4-state Potts model on the bcc lattice, with J₁, J₂ and J₄

The infinite bcc lattice consists of the integer points (x, y, z) with all three coordinates even or all odd, with metric R² = x² + y² + z². Each site has one of 4 colours s, and H = Σ J δ(sᵢ, sⱼ), counting each pair once, with couplings labelled by symmetry class.

class | R² | example | pairs per site
1 | 3 | (0,0,0) to (1,1,1) | 4
2 | 4 | (0,0,0) to (2,0,0) | 3
4 | 11 | (0,0,0) to (3,1,1) | 12

Bound the ground-state energy per site, E₀, for (J₁, J₂, J₄) = (3, 1, −1) and (−12, −8, 3).

With spatial averages P = ⟨δ(sᵢ, sⱼ)⟩, the energy per site is E = 4J₁P₁ + 3J₂P₂ + 12J₄P₄. An inequality that holds in every state of a small cluster can be averaged over all the cluster's symmetry images. That makes it a linear constraint on these moments in any configuration, periodic or not. Below, a, b, c, … are the values on a cluster's sites, in order, and brackets give the classes of their pairs. Each step adds a constraint that the last optimum violates, and minimizes E again. The steps were picked from a wider search, with the final certificate known.

For (3, 1, −1), E = 12P₁ + 3P₂ − 12P₄. Term by term, E ≥ −12 at the moments (P₁, P₂, P₄) = (0, 0, 1).
On the triangle a (0,0,0), b (0,2,0), c (3,1,1) [ab in class 2; ac, bc in 4], weights 1, 1, −1 give ⟨Σ N²⟩ = 3 + 2P₂ − 4P₄ ≥ 1, or L₁ = 1 + P₂ − 2P₄ ≥ 0. Here N is the total weight of the sites of one colour, and 4 integers with a given sum have the least Σ N² when as equal as possible. It was −1 at the last optimum; now linear programming gives E ≥ −9 at (0, 1, 1).
On the triangle a (−2,0,0), b (0,0,0), c (1,1,1) [bc in 1; ab in 2; ac in 4], weights −1, 1, 1 give ⟨Σ N²⟩ = 3 + 2P₁ − 2P₂ − 2P₄ ≥ 1, or L₂ = 1 + P₁ − P₂ − P₄ ≥ 0. It was −1; now E ≥ −7 at (0, 1/3, 2/3).
On the tetrahedron a (0,0,0), b (0,2,0), c (1,1,1), d (3,1,1) [ac, bc in 1; ab, cd in 2; ad, bd in 4], weights 1, 1, 1, −1 give ⟨Σ N²⟩ = 4 + 4P₁ − 4P₄ ≥ 1+1, or L₃ = 1 + 2P₁ − 2P₄ ≥ 0. It was −1/3; now E ≥ −6 at (0, 0, 1/2).
On a (1,1,−1), b (−2,0,0), c (0,0,0), d (−2,2,0), e (0,2,0), f (1,1,1) [ac, ae, cf, ef in 1; af, bc, bd, ce, de in 2; be, cd in a further class 3, with R² = 8; ab, ad, bf, df in 4], weights 1, −1, 1, −1, 1, 1 give ⟨Σ N²⟩ = 6 + 8P₁ + 2P₂ − 8P₄ − 4P₃ ≥ 1+1, or 2 + 4P₁ + P₂ − 4P₄ − 2P₃ ≥ 0. On a (0,0,0), b (2,0,0), c (1,1,1), d (3,1,1), e (1,3,1), f (0,0,2) [ac, bc, bd, cf in 1; ab, af, cd, ce in 2; bf, de in 3; ad, ae, be, df, ef in 4], weights 1, 1, 1, −1, −1, 1 give ⟨Σ N²⟩ = 6 + 4P₁ − 10P₄ + 4P₃ ≥ 1+1, or 2 + 2P₁ − 5P₄ + 2P₃ ≥ 0. Adding these two cancels P₃ and leaves L₄ = 4 + 6P₁ + P₂ − 9P₄ ≥ 0. It was −1/2; now E ≥ −16/3 at (0, 0, 4/9).
On (0,0,0), (4,0,0) [in a further class 6, with R² = 16], unit weights give ⟨Σ N²⟩ = 2 + 2P₆ ≥ 1+1, or P₆ ≥ 0. On a (1,1,−1), b (−2,0,0), c (0,0,0), d (−2,2,0), e (0,2,0), f (1,1,1) [ac, ae, cf, ef in 1; af, bc, bd, ce, de in 2; be, cd in 3; ab, ad, bf, df in 4], weights 1, −1, 1, −1, 1, 1 give ⟨Σ N²⟩ = 6 + 8P₁ + 2P₂ − 8P₄ − 4P₃ ≥ 1+1, or 2 + 4P₁ + P₂ − 4P₄ − 2P₃ ≥ 0. On a (1,1,−1), b (0,0,0), c (2,0,0), d (0,2,0), e (2,2,0), f (1,1,1), g (1,1,3) [ab, ac, ad, ae, bf, cf, df, ef in 1; af, bc, bd, ce, de, fg in 2; be, cd in 3; bg, cg, dg, eg in 4; ag in 6], weights 1, 1, 1, 1, 1, 1, −1 give ⟨Σ N²⟩ = 7 + 16P₁ + 8P₂ − 8P₄ + 4P₃ − 2P₆ ≥ 4+1+1+1, or 8P₁ + 4P₂ − 4P₄ + 2P₃ − P₆ ≥ 0. Adding these three cancels P₃ and P₆ and leaves L₅ = 2 + 12P₁ + 5P₂ − 8P₄ ≥ 0. It was −14/9; now E ≥ −174/37 at (0, 14/37, 18/37).
On a (0,0,0), b (1,1,1), c (3,1,1), d (1,3,1), e (0,0,2) [ab, be in 1; ae, bc, bd in 2; cd in 3; ac, ad, ce, de in 4], weights 1, 1, −1, −1, 1 give ⟨Σ N²⟩ = 5 + 4P₁ − 2P₂ − 8P₄ + 2P₃ ≥ 1, or 2 + 2P₁ − P₂ − 4P₄ + P₃ ≥ 0. On a (1,1,−1), b (−2,0,0), c (0,0,0), d (−2,2,0), e (0,2,0), f (1,1,1) [ac, ae, cf, ef in 1; af, bc, bd, ce, de in 2; be, cd in 3; ab, ad, bf, df in 4], weights 1, −1, 1, −1, 1, 1 give ⟨Σ N²⟩ = 6 + 8P₁ + 2P₂ − 8P₄ − 4P₃ ≥ 1+1, or 2 + 4P₁ + P₂ − 4P₄ − 2P₃ ≥ 0. Adding these two with weights 2 and 1 cancels P₃ and leaves L₆ = 6 + 8P₁ − P₂ − 12P₄ ≥ 0. It was −8/37; now E ≥ −162/35 at (2/35, 2/7, 18/35).
The certificate is E + 162/35 = (12/35)L₄ + (3/5)L₅ + (12/35)L₆, in which no term is negative. From above, a search of periodic cells suggests colour 1 where x − 4y + z ≡ 0 mod 12; colour 2 for 2; colour 3 for 8, 10; otherwise colour 4 (6-site cell). Per cell 2 of 24, 4 of 18 and 32 of 72 pairs are alike, and the moments are (1/12, 2/9, 4/9), so −162/35 ≤ E₀ ≤ −11/3. The gap, (12/35)·(13/18) + (3/5)·(5/9) + (12/35)·(10/9) = 101/105, comes from L₄ = 13/18, L₅ = 5/9 and L₆ = 10/9. The search did not close it.
Relative to the ordering energy (a uniformly random configuration’s energy minus this one’s), 3/4 + 11/3 = 53/12, the gap went 189%, 121%, 75%, 53%, 38%, 23%, 22%, and dropping one constraint widens it to 23% (L₄), 38% (L₅) or 23% (L₆). The simpler choice of colour 1 where 3x − z ≡ 0, 2 mod 8; otherwise colour 2 (4-site cell) has moments (1/4, 2/3, 7/12), so the certificate's nonzero terms are L₄ = 11/12, L₅ = 11/3 and L₆ = 1/3, and it lies (12/35)·(11/12) + (3/5)·(11/3) + (12/35)·(1/3) = 92/35 above the lower bound.

For (−12, −8, 3), E = −48P₁ − 24P₂ + 36P₄. With L₁ to L₆, E ≥ −72 at (1, 1, 0).
On the sites of L₂, weights 1, −1, 1 give ⟨Σ N²⟩ = 3 − 2P₁ − 2P₂ + 2P₄ ≥ 1, or L₇ = 1 − P₁ − P₂ + P₄ ≥ 0. It was −1; now E ≥ −48 at (1, 0, 0).
On (0,0,0), (2,0,0), (1,1,1) [ac, bc in 1; ab in 2], weights 1, 1, −1 give ⟨Σ N²⟩ = 3 − 4P₁ + 2P₂ ≥ 1, or L₈ = 1 − 2P₁ + P₂ ≥ 0. It was −1; now E ≥ −40 at (2/3, 1/3, 0).
On the sites of L₃, weights 1, 1, −1, 1 give ⟨Σ N²⟩ = 4 − 4P₁ + 4P₄ ≥ 1+1, or L₉ = 1 − 2P₁ + 2P₄ ≥ 0. It was −1/3; now E ≥ −39 at (3/4, 1/2, 1/4).
On a (1,1,−1), b (0,0,0), c (2,0,0), d (0,2,0), e (1,1,1), f (3,1,1) [ab, ac, ad, be, ce, cf, de in 1; ae, bc, bd, ef in 2; af, cd in 3; bf, df in 4], weights −1, 1, 1, 1, −2, 1 give ⟨Σ N²⟩ = 9 − 16P₁ + 4P₂ + 4P₄ ≥ 1, or L₁₀ = 2 − 4P₁ + P₂ + P₄ ≥ 0. It was −1/4; now E ≥ −38 at (2/3, 1/2, 1/6).
On (−2,0,0), (0,0,0), (2,0,0) [ab, bc in 2; ac in 6], weights 1, −1, 1 give ⟨Σ N²⟩ = 3 − 4P₂ + 2P₆ ≥ 1, or 1 − 2P₂ + P₆ ≥ 0. On a (1,1,−1), b (−2,0,0), c (0,0,0), d (0,2,0), e (1,1,1) [ac, ad, ce, de in 1; ae, bc, cd in 2; bd in 3; ab, be in 4], weights 1, 1, −1, −1, 1 give ⟨Σ N²⟩ = 5 − 8P₁ + 2P₂ + 4P₄ − 2P₃ ≥ 1, or 2 − 4P₁ + P₂ + 2P₄ − P₃ ≥ 0. On a (1,1,−1), b (0,0,0), c (2,0,0), d (0,2,0), e (2,2,0), f (1,1,1), g (1,1,3) [ab, ac, ad, ae, bf, cf, df, ef in 1; af, bc, bd, ce, de, fg in 2; be, cd in 3; bg, cg, dg, eg in 4; ag in 6], weights −1, 1, 1, 1, 1, −2, 1 give ⟨Σ N²⟩ = 10 − 24P₁ + 8P₂ + 8P₄ + 4P₃ − 2P₆ ≥ 1+1, or 4 − 12P₁ + 4P₂ + 4P₄ + 2P₃ − P₆ ≥ 0. Adding these three with weights 1, 2 and 1 cancels P₃ and P₆ and leaves L₁₁ = 9 − 20P₁ + 4P₂ + 8P₄ ≥ 0. It was −1; now E ≥ −37 at (5/6, 3/4, 7/12).
The certificate is E + 37 = 28L₇ + L₁₁. Take colour 1 where x − z ≡ 0, 2 mod 8; otherwise colour 2 (4-site cell). Per cell 12 of 16, 8 of 12 and 20 of 48 pairs are alike, and the moments are (3/4, 2/3, 5/12), so E₀ = −37.
Relative to the ordering energy, −9 + 37 = 28, the gap went 125%, 39%, 11%, 7.1%, 3.6%, 0, and dropping one constraint reopens it to 50% (L₇) or 3.6% (L₁₁). The simpler choice of colour 1 everywhere has moments (1, 1, 1), so the certificate's nonzero term is L₁₁ = 1, and it lies 1 above the lower bound.

The searches whose results were kept took 1 s.